A strict-correlation bound on the ground state of two electrons hopping on 8 sites of a body-centred cubic lattice

A finite lattice model has two spin-polarized electrons, at most one per site. With coordinates in units of 1/√3, the sites are A (1,3,0), B (0,2,1), C (2,2,1), D (1,1,2), E (3,1,2), F (3,3,2), G (2,0,3), H (0,2,3). The Coulomb pair energy 100/r is rounded to w = 100, 87, 61, 52, 50, 40 at squared distances r² = 1, 4/3, 8/3, 11/3, 4, 19/3. A neutralizing background, −(1/4)Σ_j w_ij, gives the rounded site energies v = A −116, B −132, C −152, D −152, E −132, F −116, G −116, H −116. With n_i counting the particles on site i, the Hamiltonian is Ĥ = T + Σ v_i n_i + W, where W is the total repulsion and T hops with amplitude −t = −15 along the bonds AB, AC, BD, CD, CE, CF, DG, DH, EG. E₀ is its lowest eigenvalue.

Bounds are rounded outwards (lower ones down, upper ones up). Gaps come from the printed numbers.

The pair energies are
    B   C   D   E   F   G   H
A 100 100  61  50  61  40  52
B      87 100  52  52  50  87
C         100 100 100  61  61
D              87  61 100 100
E                  87 100  52
F                      52  52
G                          61

Upper bounds. Without hopping, the best configuration (list of occupied sites) is BE, with repulsion 52 and site energy −264, so E₀ ≤ −212. A trial vector from diagonalizing 28 states gives E₀ ≤ −253.47, with ⟨n⟩ = A 0.12, B 0.15, C 0.55, D 0.55, E 0.15, F 0.19, G 0.12, H 0.19 (rounding makes them total 2.02). Gaps are relative to the 41.47 that hopping gains.

Lower bounds. For any potential u, Ĥ = (T + Σ (v_i + u_i) n_i) + (W − Σ u_i n_i). The first part describes free fermions, and is at least the sum of its lowest filled levels, which are rounded down here. The second is classical, and is at least its minimum over the 28 configurations.
1. Take u = 0. The filled levels sum to −181.31 − 153.98 = −335.29. The classical minimum is 40, at AG. So E₀ ≥ −295.29 (gap 101%).
2. Take u = −v, which leaves bare hopping. The filled levels sum to −39.28 − 15.00 = −54.28. The classical minimum is 52 − 264 = −212, at BE. So E₀ ≥ −266.28 (gap 31%).
3. Take the mean field of the trial occupations, Σ_{j≠i} w_ij ⟨n_j⟩, rounded and shifted: u = (4, 22, 0, 0, 22, 0, 4, 0). The filled levels sum to −179.06 − 151.47 = −330.53. The classical minimum is 52 − 44 = 8, at BE. So E₀ ≥ −322.53 (gap 167%).
4. Maximize over u, which is Kohn–Sham theory with the strictly correlated functional, and round: u = (0, 13.5, 36, 36, 13.5, 0, 0, 0). The filled levels sum to −155.80 − 132.55 = −288.35. The classical minimum is 61 − 36 = 25, at AD (tied with BE, CG, CH and DF). So E₀ ≥ −263.35 (gap 24%).

Before u is rounded, mixtures of the free ground states and of the classical minima share one density, A 0.22, B 0.43, C 0.29, D 0.29, E 0.43, F 0.06, G 0.22, H 0.06 (uncertified). The determinant of the filled levels is itself a trial state, with energy at most −247.9. The gap of 9.88 has two sources: the trial vector lies 3.44 above step 4's sum of levels and 6.44 above its classical minimum. Eight of the vector's likeliest configurations are
configuration | repulsion W | Σu | W − Σu above its minimum | probability
CD | 100 | 72 | 3 | 0.283
CH | 61 | 36 | 0 | 0.113
DF | 61 | 36 | 0 | 0.113
AD | 61 | 36 | 0 | 0.078
CG | 61 | 36 | 0 | 0.078
BC | 87 | 49.5 | 12.5 | 0.068
DE | 87 | 49.5 | 12.5 | 0.068
BE | 52 | 27 | 0 | 0.042

Changing the hopping, with u optimized anew and each gap relative to that hopping's gain:
t | E₀ ≥, with u = 0 | E₀ ≥, best u | E₀ ≤ | gap
2 | −264.9 | −216.72 | −213.12 | 321%
5 | −268.9 | −227.30 | −219.88 | 94%
15 | −295.3 | −263.35 | −253.47 | 24%
20 | −311.4 | −281.42 | −270.98 | 18%
50 | −415.7 | −389.93 | −378.12 | 7.1%
200 | −955.9 | −932.62 | −919.85 | 1.8%